Building the Kantorovich potential of three electrons on 8 sites of a square lattice

A finite lattice model has three electrons, at most one per site. The sites are A (1,0), B (2,0), C (0,1), D (1,1), E (2,1), F (0,2), G (1,2), H (2,2):

    A B
  C D E
  F G H

The Coulomb pair energy 36/r is rounded to w = 36, 25, 18, 16, 13 at squared distances r² = 1, 2, 4, 5, 8. The mean occupations are ρ = A 0.4, B 0.2, C 0.4, D 0.6, E 0.4, F 0.2, G 0.4, H 0.4. A plan is a mixture of configurations (lists of occupied sites) with these means, and V is the least mean repulsion of any plan. No quantum state with these occupations has less.

The pair energies are
   B  C  D  E  F  G  H
A 36 25 36 25 16 18 16
B    16 25 36 13 16 18
C       36 18 36 25 16
D          36 25 36 25
E             16 25 36
F                36 18
G                   36

Given any potential u on the sites, call a configuration's repulsion minus its sum of u its net energy. If c is the lowest of the 56 net energies, averaging gives V ≥ c + Σ u_i ρ_i. Start from u = 0. The lowest configuration is BFH, so V ≥ c = 13 + 18 + 18 = 49.

If every lowest configuration has at most k electrons in a set S, but ρ(S) > k, raising u on S by δ gains δ(ρ(S) − k), until a fuller configuration ties. Each step scans many sets for an S with a large gain. It lists the configurations that are lowest, then one that ties with them soonest and its present net energy. A site written twice counts double, and is raised by 2δ.
1. S = DEGH has ρ = 1.8 but gets 1 from BFH. AEG has 2 there, at 68, so δ = 19. Now u = (0, 0, 0, 19, 19, 0, 19, 19), c = 30, V ≥ 64.2.
2. S = ACD has ρ = 1.4 but gets at most 1 from AEG, BDH, BFH, CEG, DFH. ACH has 2 there, at 57 − 19 = 38, so δ = 8. Now u = (8, 0, 8, 27, 19, 0, 19, 19), c = 22, V ≥ 67.4.
3. S = ABCDEF has ρ = 2.2 but gets 2 from ACH, AEG, BDH, CEG, DFH. AEF has 3 there, at 57 − 8 − 19 = 30, so δ = 8. Now u = (16, 8, 16, 35, 27, 8, 19, 19), c = 6, V ≥ 69.
4. S = ABCDFG has ρ = 2.2 but gets 2 from ACH, AEF, AEG, BDH, CEG, DFH. BDF has 3 there, at 63 − 8 − 35 − 8 = 12, so δ = 6. Now u = (22, 14, 22, 41, 27, 14, 25, 19), c = −6, V ≥ 70.2.
5. S = ACDDE has ρ = 2.4 but gets 2 from ACH, AEF, AEG, BDF, BDH, CEG, DFH. ADH has 3 there, at 77 − 22 − 41 − 19 = −5, so δ = 1. Now u = (23, 14, 23, 43, 28, 14, 25, 19), c = −8, V ≥ 70.6.

The lowest configurations can now be mixed into ρ, and such a plan attains the bound:
probability | configuration | repulsion | sum of u
0.4 | AEG | 25 + 18 + 25 = 68 | 76
0.4 | CDH | 36 + 16 + 25 = 77 | 85
0.2 | BDF | 25 + 13 + 25 = 63 | 71
Hence V = 0.4·68 + 0.4·77 + 0.2·63 = 70.6, which is 34.4 below the mean field, Σ_{i<j} w_ij ρ_i ρ_j = 105. Relative to that 34.4, the gap was 63% initially, 19% after step 1, 4.7% after step 3 and 1.2% after step 4.

Other starting points would have given:
trial potential | u, rounded | lowest | V ≥ | gap
the Hartree potential Σ_{j≠i} w_ij ρ_j | 66, 66, 66, 78, 74, 66, 74, 64 | AEF, BCG | 61.8 | 26%
the Fermi–Amaldi potential, 2/3 of Σ_{j≠i} w_ij ρ_j | 44, 44, 44, 52, 49, 44, 49, 43 | BFH | 58.4 | 35%
the potential of ρ less the one unit of charge nearest the site (its own first) | 44, 38, 44, 63, 52, 38, 52, 42 | AEG, CEG | 66.6 | 12%